Ranking 5 shapes of H₅⁴⁺

Shape I: Sites 1–5 are fixed at (0,0,1), (0,2,1), (1,1,0), (2,2,1) and (3,3,2), in units of 2.8/√3.
Shape II: Sites 1–5 are fixed at (0,1,1), (1,0,0), (1,0,2), (2,1,1) and (3,2,2), in units of 2.8/√3.
Shape III: Sites 1–5 are fixed at (0,0,0), (0,0,2), (1,1,1), (2,2,2) and (3,3,3), in units of 2.8/√3.
Shape IV: Sites 1–5 are fixed at (0,0,0), (1,1,1), (2,0,2), (3,1,1) and (4,2,2), in units of 2.8/√3.
Shape V: Sites 1–5 are fixed at (0,0,1), (0,1,0), (0,2,1), (1,2,0) and (2,2,1), in units of 2.8/√2.
Each site holds a proton. An electron in ℝ³ has H = −½Δ − Σ Zᵢ/rᵢ in atomic units, Zᵢ being the 5 charges and rᵢ its distances to them. How do I, II, III, IV and V rank by the ground energy E, and by E + U with the nuclear repulsion U?

Bounds are rounded outwards (lower ones down, upper ones up). Differences and the percentage come from the printed bounds.

First, each one's point group, its repulsion, and the upper bound from an atomic orbital exp(−Zᵢrᵢ) on the best site:
I (C₁): U = 4/2.8 + 2/√(31.36/3) + 1/√(62.72/3) + 1/√(86.24/3) + 1/5.6 + 1/√(148.96/3) is in [2.7728, 2.7729]. Site 3 feels the potential 3/2.8 + 1/5.6 ≈ 1.25, and gives E ≤ −1.73.
II (C₁): U = 5/2.8 + 2/√(31.36/3) + 1/√(62.72/3) + 1/√(86.24/3) + 1/5.6 is in [2.9880, 2.9881]. Site 4 feels the potential 3/2.8 + 1/3.23 ≈ 1.38, and gives E ≤ −1.86.
III (Cs): U = 4/2.8 + 1/√(31.36/3) + 1/√(62.72/3) + 2/5.6 + 1/√(148.96/3) + 1/8.4 is in [2.5746, 2.5747]. Site 3 is as in I.
IV (C₂): U = 4/2.8 + 1/√(31.36/3) + 2/√(62.72/3) + 2/√(86.24/3) + 1/√62.72 is in [2.6745, 2.6746]. Site 2 feels the potential 2/2.8 + 1/3.23 + 1/5.36 ≈ 1.21, and gives E ≤ −1.69.
V (Cs): U = 5/2.8 + 2/√15.68 + 2/√23.52 + 1/5.6 is in [2.8817, 2.8818]. Site 2 feels the potential 3/2.8 + 1/4.85 ≈ 1.28, and gives E ≤ −1.76.

By Lieb's monotonicity theorem, E can't fall if none of the 10 distances shrinks.
E(I) ≤ E(III): going from one to the other stretches R₁₄ from 4.57 to 5.6, R₁₅ from 7.05 to 8.4, R₂₄ from 3.23 to 4.57 and R₂₅ from 5.36 to 7.05.
E(II) ≤ E(IV): sending II's sites 1–5 to IV's 2, 1, 3, 4, 5 stretches R₂₃ from 3.23 to 4.57, R₂₄ from 2.8 to 5.36 and R₂₅ from 5.6 to 7.92.
E(V) ≤ E(IV): going from one to the other stretches R₁₃ from 3.96 to 4.57, R₁₄ from 4.85 to 5.36, R₁₅ from 5.6 to 7.92, R₂₄ from 2.8 to 3.23, R₂₅ from 4.85 to 5.36 and R₃₅ from 3.96 to 4.57.

Write E = −k²/2. Relative to −½Δ + k²/2, each k/rᵢ has the eigenvalue 1/n on the nth shell of Sturmians (hydrogen orbitals with exponent k) about its site. Raising these to 1/(N+1) past shell N can only strengthen the attraction, and dropping them only weaken it, so finite matrices enclose E (Birman–Schwinger). The table has these enclosures, and how many of the 10 pairs they order.
N | I | II | III | IV | V | by E | by E+U | time
2 | [−2.77, −1.16] | [−2.78, −1.24] | [−2.77, −1.08] | [−2.77, −1.11] | [−2.77, −1.18] | 0 | 0 | 0.2 s
4 | [−2.01, −1.68] | [−2.09, −1.83] | [−1.96, −1.54] | [−1.97, −1.60] | [−2.04, −1.75] | 0 | 0 | 0.2 s
6 | [−1.928, −1.840] | [−2.031, −1.978] | [−1.85, −1.71] | [−1.880, −1.796] | [−1.974, −1.918] | 6 | 5 | 0.6 s
9 | [−1.909, −1.889] | [−2.019, −2.004] | [−1.815, −1.786] | [−1.861, −1.839] | [−1.960, −1.942] | 10 | 10 | 5.1 s

With the best bounds above, the differences in E are V − II in [0.044, 0.077], I − V in [0.033, 0.071], IV − I in [0.028, 0.070] and III − IV in [0.024, 0.075]. So II < V < I < IV < III. The widest enclosure is 15% of the least difference between II and III, 0.189. The single orbitals wrongly put III below IV. The differences in E + U are IV − III in [0.024, 0.076], I − IV in [0.028, 0.071], V − I in [0.037, 0.076] and II − V in [0.029, 0.063]. So III < IV < I < V < II.